Four estimates tested against bounds for Rydberg atoms with blockade on a graph of eight sites and 13 bonds

The bonds ⟨ij⟩ are 1–2, 1–3, 1–4, 2–3, 2–5, 3–6, 4–5, 4–6, 4–7, 5–6, 5–7, 6–7, 7–8. Each atom is 0 or 1 (excited, at energy δ), and bonded atoms are never both excited. Each allowed flip has amplitude −g. On which side of the lowest eigenvalue E₀ do the usual estimates from three moments of a state φ fall?
  (a) g = 2; δ = −3; φ is built from a configuration of lowest energy
  (b) g = 2 on sites 7, 8 and 1 elsewhere; δ = 0 on site 8 and −3 elsewhere; φ is built from a configuration of lowest energy

Bounds are rounded outwards (lower ones down, upper ones up), while estimates and Ritz values are rounded to the nearest. Percentages come from the rounded numbers as printed.

(a) No off-diagonal element is positive, so by Perron–Frobenius some ground state is nonnegative and has every symmetry. Up to the site permutations (1 2 3)(4 5 6) and (1 2)(4 5), the amplitudes (with their weights) are ψ₁ on 00000000 (1), ψ₂ on 10000000 (3), ψ₃ on 00010000 (3), ψ₄ on 00000010 (1), ψ₅ on 00000001 (1), ψ₆ on 10001000 (6), ψ₇ on 10000010 (3), ψ₈ on 10000001 (3), ψ₉ on 00010001 (3), ψ₁₀ on 10001001 (6). The weight w counts the configurations that share an amplitude. H is symmetric for the squared norm Σ wψ², and ⟨H⟩ = Σ wψ(Hψ)/Σ wψ². On the amplitudes, H acts as
  (Hψ)₁ = −6ψ₂ − 6ψ₃ − 2ψ₄ − 2ψ₅
  (Hψ)₂ = −2ψ₁ − 3ψ₂ − 4ψ₆ − 2ψ₇ − 2ψ₈
  (Hψ)₃ = −2ψ₁ − 3ψ₃ − 4ψ₆ − 2ψ₉
  (Hψ)₄ = −2ψ₁ − 3ψ₄ − 6ψ₇
  (Hψ)₅ = −2ψ₁ − 3ψ₅ − 6ψ₈ − 6ψ₉
  (Hψ)₆ = −2ψ₂ − 2ψ₃ − 6ψ₆ − 2ψ₁₀
  (Hψ)₇ = −2ψ₂ − 2ψ₄ − 6ψ₇
  (Hψ)₈ = −2ψ₂ − 2ψ₅ − 6ψ₈ − 4ψ₁₀
  (Hψ)₉ = −2ψ₃ − 2ψ₅ − 6ψ₉ − 4ψ₁₀
  (Hψ)₁₀ = −2ψ₆ − 2ψ₈ − 2ψ₉ − 9ψ₁₀

φ = (0, 0, 0, 0, 0, 0, 0, 0, 0, 1) has Hφ = (0, 0, 0, 0, 0, −2, 0, −4, −4, −9) and H²φ = (0, 16, 16, 0, 48, 30, 0, 60, 60, 101). Its means of H, H² and H³ are −54/6, 606/6, −7254/6, so its energy is η = −9, with variance σ² = 20 and third central moment κ = 60. In the span of φ and Hφ, the Ritz values are η + y ± √(y² + σ²) with y = κ/(2σ²), here −15/2 ± √(9/4 + 20) ≈ −12.217, −2.783, and φ's squared overlap with the lower state is p = [1 + y/√(y² + σ²)]/2 ≈ 0.659.

For any positive ψ, the lowest level is a weighted average of the entry-by-entry ratios Hψ/ψ, as the overlap of ψ with that nonnegative ground state shows. So the least ratio is a lower bound (Barta), while ⟨H⟩ is an upper bound. ψ = (33, 27, 25, 12, 59, 26, 10, 48, 47, 50) gives Hψ = (−454, −367, −339, −162, −813, −360, −138, −660, −650, −692), with ratios of about −13.76, −13.59, −13.56, −13.5, −13.78, −13.85, −13.8, −13.75, −13.83, −13.84. The least gives E₀ ≥ −180/13 ≥ −13.8462, and ⟨H⟩ = (−14982 − 29727 − 25425 − 1944 − 47967 − 56160 − 4140 − 95040 − 91650 − 207600)/(1089 + 2187 + 1875 + 144 + 3481 + 4056 + 300 + 6912 + 6627 + 15000) ≤ −13.7898.

Hence −13.8462 ≤ E₀ ≤ −13.7898, a gap of 1.2% of the trial energy's depth below the best unsymmetrized configuration (at −9). Numerically (uncertified) E₀ ≈ −13.7907, so the lower bound has 98% of the slack.

Set against that enclosure, the estimates from φ (with the Ritz values and p unrounded) are
  Weinstein, η − σ: −13.472, above E₀
  Temple, η − σ²/(β − η) with the upper Ritz value for β: −12.217, above E₀
  Davidson, which multiplies the lower Ritz value's gain on η by 2 − p: −13.314, above E₀
  connected moments, η − σ⁴/κ: −15.667, below E₀
Temple's formula has returned the lower Ritz value, an upper bound: it needs a β that is at most the second level. Weinstein's interval η ± σ always holds some level, but here not the lowest.

(b) Now
  (Hψ)₁ = −3ψ₂ − 3ψ₃ − 2ψ₄ − 2ψ₅
  (Hψ)₂ = −ψ₁ − 3ψ₂ − 2ψ₆ − 2ψ₇ − 2ψ₈
  (Hψ)₃ = −ψ₁ − 3ψ₃ − 2ψ₆ − 2ψ₉
  (Hψ)₄ = −2ψ₁ − 3ψ₄ − 3ψ₇
  (Hψ)₅ = −2ψ₁ − 3ψ₈ − 3ψ₉
  (Hψ)₆ = −ψ₂ − ψ₃ − 6ψ₆ − 2ψ₁₀
  (Hψ)₇ = −2ψ₂ − ψ₄ − 6ψ₇
  (Hψ)₈ = −2ψ₂ − ψ₅ − 3ψ₈ − 2ψ₁₀
  (Hψ)₉ = −2ψ₃ − ψ₅ − 3ψ₉ − 2ψ₁₀
  (Hψ)₁₀ = −2ψ₆ − ψ₈ − ψ₉ − 6ψ₁₀

φ = (0, 0, 0, 0, 0, 1, 0, 0, 0, 0) has Hφ = (0, −2, −2, 0, 0, −6, 0, 0, 0, −2) and H²φ = (12, 18, 18, 0, 0, 44, 4, 8, 8, 24). Its means of H, H² and H³ are −36/6, 264/6, −2088/6, so η = −6, with σ² = 8 and κ = 12. The Ritz values are −21/4 ± √(9/16 + 8) ≈ −8.176, −2.324, and p ≈ 0.628.

ψ = (39, 47, 34, 30, 31, 56, 37, 37, 33, 54) gives Hψ = (−365, −440, −319, −279, −288, −525, −346, −344, −306, −506), with ratios of about −9.36, −9.36, −9.38, −9.3, −9.29, −9.375, −9.35, −9.30, −9.27, −9.37. The least gives E₀ ≥ −319/34 ≥ −9.3824, and ⟨H⟩ = (−14235 − 62040 − 32538 − 8370 − 8928 − 176400 − 38406 − 38184 − 30294 − 163944)/(1521 + 6627 + 3468 + 900 + 961 + 18816 + 4107 + 4107 + 3267 + 17496) ≤ −9.3575.

Hence −9.3824 ≤ E₀ ≤ −9.3575, a gap of 0.74% of the trial energy's depth below the best unsymmetrized configuration (at −6). Numerically E₀ ≈ −9.3578, so the lower bound has 99% of the slack.

Set against that enclosure, the estimates from φ (with the Ritz values and p unrounded) are
  Weinstein: −8.828, above E₀
  Temple: −8.176, above E₀
  Davidson: −8.985, above E₀
  connected moments: −11.333, below E₀